Eleven impenetrable particles of unequal masses

Point particles of masses 1, 4, 4, 2, 1, 6, 1, 2, 4, 6 and 4 keep that order in a hard box of length 1. H = −Σ(1/mᵢ)∂ᵢ², and ψ vanishes at every contact, so this is a billiard in an 11-simplex. Bound its ground energy E, in units of π².

Bounds are rounded outwards (lower ones down, upper ones up). Percentages come from the printed bounds.

Equal masses m are free fermions with E = 506/m, and adding mass lowers E, so 253/3 ≤ E ≤ 506.

Let s₀, …, s₁₁ be the gaps. Their product φ is positive, and its local energy Hφ/φ, whose minimum is a lower bound (Barta), is 2/(s₀s₁) + 1/(2s₁s₂) + 1/(2s₂s₃) + 1/(s₃s₄) + 2/(s₄s₅) + 1/(3s₅s₆) + 2/(s₆s₇) + 1/(s₇s₈) + 1/(2s₈s₉) + 1/(3s₉s₁₀) + 1/(2s₁₀s₁₁). Apply AM–GM with the weights (8, 3, 4, 4, 7, 2, 7, 4, 4, 3, 5)/51. The resulting monomial is least at s = (8, 11, 7, 8, 11, 9, 9, 11, 8, 7, 8, 5)/102, so π²E ≥ 8×51³/(5⁵·7²⁸·8⁴⁸·9¹⁸·11³³·12⁵·16⁸·18³·20⁵)^(1/51), or E ≥ 138.7.

Dropping the kinetic energy of every (k + 1)-th particle turns it into a wall that may stand anywhere. A block between walls costs e/length², and by Hölder the blocks together cost at least (Σ∛e)³. Unequal blocks are triangles and tetrahedra, certified by finite elements. Their e and all cube roots are rounded down.

k | frozen particles | blocks' masses and e | cost
1 | 1, 3, 5, 7, 9, 11 | (4) 1/4; (2) 1/2; (6) 1/6; (2) 1/2; (6) 1/6 | (0.629 + 0.793 + 0.550 + 0.793 + 0.550)³ ≥ 36.42
1 | 2, 4, 6, 8, 10 | (1) 1; (4) 1/4; (1) 1; (1) 1; (4) 1/4; (4) 1/4 | (1 + 0.629 + 1 + 1 + 0.629 + 0.629)³ ≥ 116.7
2 | 1, 4, 7, 10 | (4, 4) 5/4; (1, 6) 2.475; (2, 4) 1.821; (4) 1/4 | (1.077 + 1.352 + 1.221 + 0.629)³ ≥ 78.34
2 | 2, 5, 8, 11 | (1) 1; (4, 2) 1.821; (6, 1) 2.475; (4, 6) 1.031 | (1 + 1.221 + 1.352 + 1.010)³ ≥ 96.26
2 | 3, 6, 9 | (1, 4) 2.812; (2, 1) 3.643; (1, 2) 3.643; (6, 4) 1.031 | (1.411 + 1.538 + 1.538 + 1.010)³ ≥ 166.1
3 | 1, 5, 9 | (4, 4, 2) 4.581; (6, 1, 2) 6.729; (6, 4) 1.031 | (1.660 + 1.887 + 1.010)³ ≥ 94.63
3 | 2, 6, 10 | (1) 1; (4, 2, 1) 7.518; (1, 2, 4) 7.518; (4) 1/4 | (1 + 1.958 + 1.958 + 0.629)³ ≥ 170.4
3 | 3, 7, 11 | (1, 4) 2.812; (2, 1, 6) 6.729; (2, 4, 6) 4.058 | (1.411 + 1.887 + 1.595)³ ≥ 117.1
3 | 4, 8 | (1, 4, 4) 6.327; (1, 6, 1) 9.806; (4, 6, 4) 3.132 | (1.849 + 2.140 + 1.463)³ ≥ 162.0

Each particle moves in k of its k + 1 rows, so E ≥ 36.42 + 116.7 ≥ 153.1, E ≥ (78.34 + 96.26 + 166.1)/2 ≥ 170.3 and E ≥ (94.63 + 170.4 + 117.1 + 162.0)/3 ≥ 181.3. From above, try Πsᵃ, with a power a for each gap.

gap | adjacent Σ1/m | a | Σ(1/m)/(2a − 1) | mean s
s₀ | 1 | 3/2 | 1/2 | 4/48 = 0.083
s₁ | 1 + 1/4 = 5/4 | 7/4 | 1/2 | 4.5/48 = 0.094
s₂ | 1/4 + 1/4 = 1/2 | 5/4 | 1/3 | 3.5/48 = 0.073
s₃ | 1/4 + 1/2 = 3/4 | 3/2 | 3/8 | 4/48 = 0.083
s₄ | 1/2 + 1 = 3/2 | 7/4 | 3/5 | 4.5/48 = 0.094
s₅ | 1 + 1/6 = 7/6 | 7/4 | 7/15 | 4.5/48 = 0.094
s₆ | 1/6 + 1 = 7/6 | 7/4 | 7/15 | 4.5/48 = 0.094
s₇ | 1 + 1/2 = 3/2 | 7/4 | 3/5 | 4.5/48 = 0.094
s₈ | 1/2 + 1/4 = 3/4 | 3/2 | 3/8 | 4/48 = 0.083
s₉ | 1/4 + 1/6 = 5/12 | 5/4 | 5/18 | 3.5/48 = 0.073
s₁₀ | 1/6 + 1/4 = 5/12 | 5/4 | 5/18 | 3.5/48 = 0.073
s₁₁ | 1/4 | 1 | 1/4 | 3/48 = 0.063

With Σ(2a + 1) = 48 and the fourth column's sum, Dirichlet's integral gives π²E ≤ 47×46×(226/45)/4. A polynomial factor improves on it:

degree | terms | E ≤ | excess over 181.3 | time
0 | 1 | 275.1 | 52% | 6 ms
1 | 12 | 271.2 | 50% | 6 ms
2 | 78 | 249.5 | 38% | 20 ms
3 | 364 | 243.2 | 34% | 0.3 s

So 181.3 ≤ E ≤ 243.2, where the lower bound is that of k = 3. The last trial state has the mean gaps (0.087, 0.095, 0.071, 0.082, 0.101, 0.095, 0.095, 0.101, 0.082, 0.067, 0.067, 0.057).